He⁺ in a quarter ball: Temple and Lehmann bounds

In atomic units, H = −½∇² − 2/r acts in the 3D continuum region r < 1.5, 0 < φ < π/2, with ψ = 0 at r = 1.5 and ψ = 0 on the flat part of the boundary. Enclose E, the lowest level with the angular factor sin²θ sin 2φ. Levels are counted within that sector.

Bounds, including intermediate ones, are rounded outwards (lower ones down, upper ones up). Gaps and percentages come from the printed numbers.

If E < ρ ≤ E₂, the second level, then (H − E)(H − ρ) ≥ 0. That gives Temple's E ≥ ⟨H⟩ − variance/(ρ − ⟨H⟩) whenever ⟨H⟩ < ρ. Removing the wall at r = 1.5 lowers every level, to the Coulomb level n = 2 + 2 = 4, so E₂ ≥ −2²/(2·4²) = −0.1250. A share 0.11 of the kinetic energy holds −2/r above its level n = 3, −(2/9)/0.11. The other 0.89 sees the empty cavity, whose second level exceeds 18.38, so E₂ ≥ 0.89·18.38 − (2/9)/0.11 ≥ 14.33. The tangent 2/r ≤ (19/32)/r² + 32/19 turns the empty cavity's Bessel order 5/2 into 9/4. That function's second positive zero exceeds 8.757, so E₂ ≥ 8.757²/4.5 − 32/19 ≥ 15.35. Rounding down, take ρ = 15.

The angular factor is an eigenfunction of the angular Laplacian with eigenvalue −6. Put r = 1.5x and write the radial function as r² f(x). On 0 < x < 1,
  Hf = [−2x f″ − 12f′ − 12f]/(9x).
The measure is x⁶ dx, and f needs f(1) = 0. The first three basis functions are
  f₁ = 1 − x,  Hf₁ = 4/3
  f₂ = x − x²,  Hf₂ = −(4/3)/x + 16/9 + (4/3)x
  f₃ = x² − x³,  Hf₃ = −28/9 + 4x + (4/3)x²
i, j | ⟨fᵢ, fⱼ⟩ | ⟨fᵢ, Hfⱼ⟩ | ⟨Hfᵢ, Hfⱼ⟩
1, 1 | 1/252 | 1/42 | 16/63
1, 2 | 1/360 | 1/54 | 50/189
2, 2 | 1/495 | 89/5670 | 848/2835
1, 3 | 1/495 | 2/135 | 22/81
2, 3 | 1/660 | 119/8910 | 2732/8505
3, 3 | 1/858 | 53/4455 | 4756/13365

Alone, f₁ has ⟨H⟩ = 6 ≈ 6.000 and variance 28.00. Subtracting 28.00/9 ≈ 3.111 gives E ≥ 2.88.
The 2×2 secular equation 189ε² − 4720ε + 19360 = 0 has roots 5.1734 and 19.801 (rounded up), so E ≤ 5.1734. Lehmann's vector, which maximizes the Temple bound, is near
  f = 13f₁ − 10f₂ = 13 − 23x + 10x²,
  Hf = (40/3)/x − 4/9 − (40/3)x,
with ⟨H⟩ = 19426/3753 ≈ 5.1761 and variance 0.1259. Subtracting 0.1259/9.824 ≈ 0.0128 gives E ≥ 5.1633.
The 3×3 secular equation 189ε³ − 12078ε² + 185240ε − 661232 = 0 has roots 5.1734, 15.725 and 43.007 (rounded up), so E ≤ 5.1734. Lehmann's vector is near
  f = 14f₁ − 12f₂ + f₃ = 14 − 26x + 13x² − x³,
  Hf = 16/x − 52/9 − 12x + (4/3)x²,
with ⟨H⟩ = 657514/127071 ≈ 5.17438 and variance 0.1102. Subtracting 0.1102/9.826 ≈ 0.01122 gives E ≥ 5.1631.

More polynomials close the gap, which is given relative to Δ = E₂ − E ≈ 10.5:
functions | Ritz upper | Temple with Ritz's vector | Lehmann lower | gap/Δ | seconds
1 | 6.1 | 2.8 | 2.8 | 0.31 | 0.001
2 | 5.1734 | 5.1518 | 5.1637 | 9.2e-4 | 0.002
3 | 5.1734 | 5.1507 | 5.1637 | 9.2e-4 | 0.003
4 | 5.171220 | 5.171002 | 5.171165 | 5.2e-6 | 0.004
6 | 5.17121310 | 5.17121274 | 5.17121297 | 1.2e-8 | 0.006

The lower bound that each floor gives, with three functions (the last is min Hψ/ψ for a polynomial with one node):
floor | ρ | Lehmann
free atom | −0.125 | no bound
shared kinetic energy | 14.33 | 5.16296
inverse-square tangent | 15.35 | 5.16420
local energy | 15.6 | 5.16450
At ρ = 15, raising the lower bound from 5.1637 to 5.17121297 closes 77% of the 3-function gap.

Local-energy bounds on the same level as the outer wall moves:
outer wall's r | lower | upper
1.05 | 11.921 | 11.922
1.35 | 6.660 | 6.661
1.5 | 5.171 | 5.172
1.95 | 2.659 | 2.660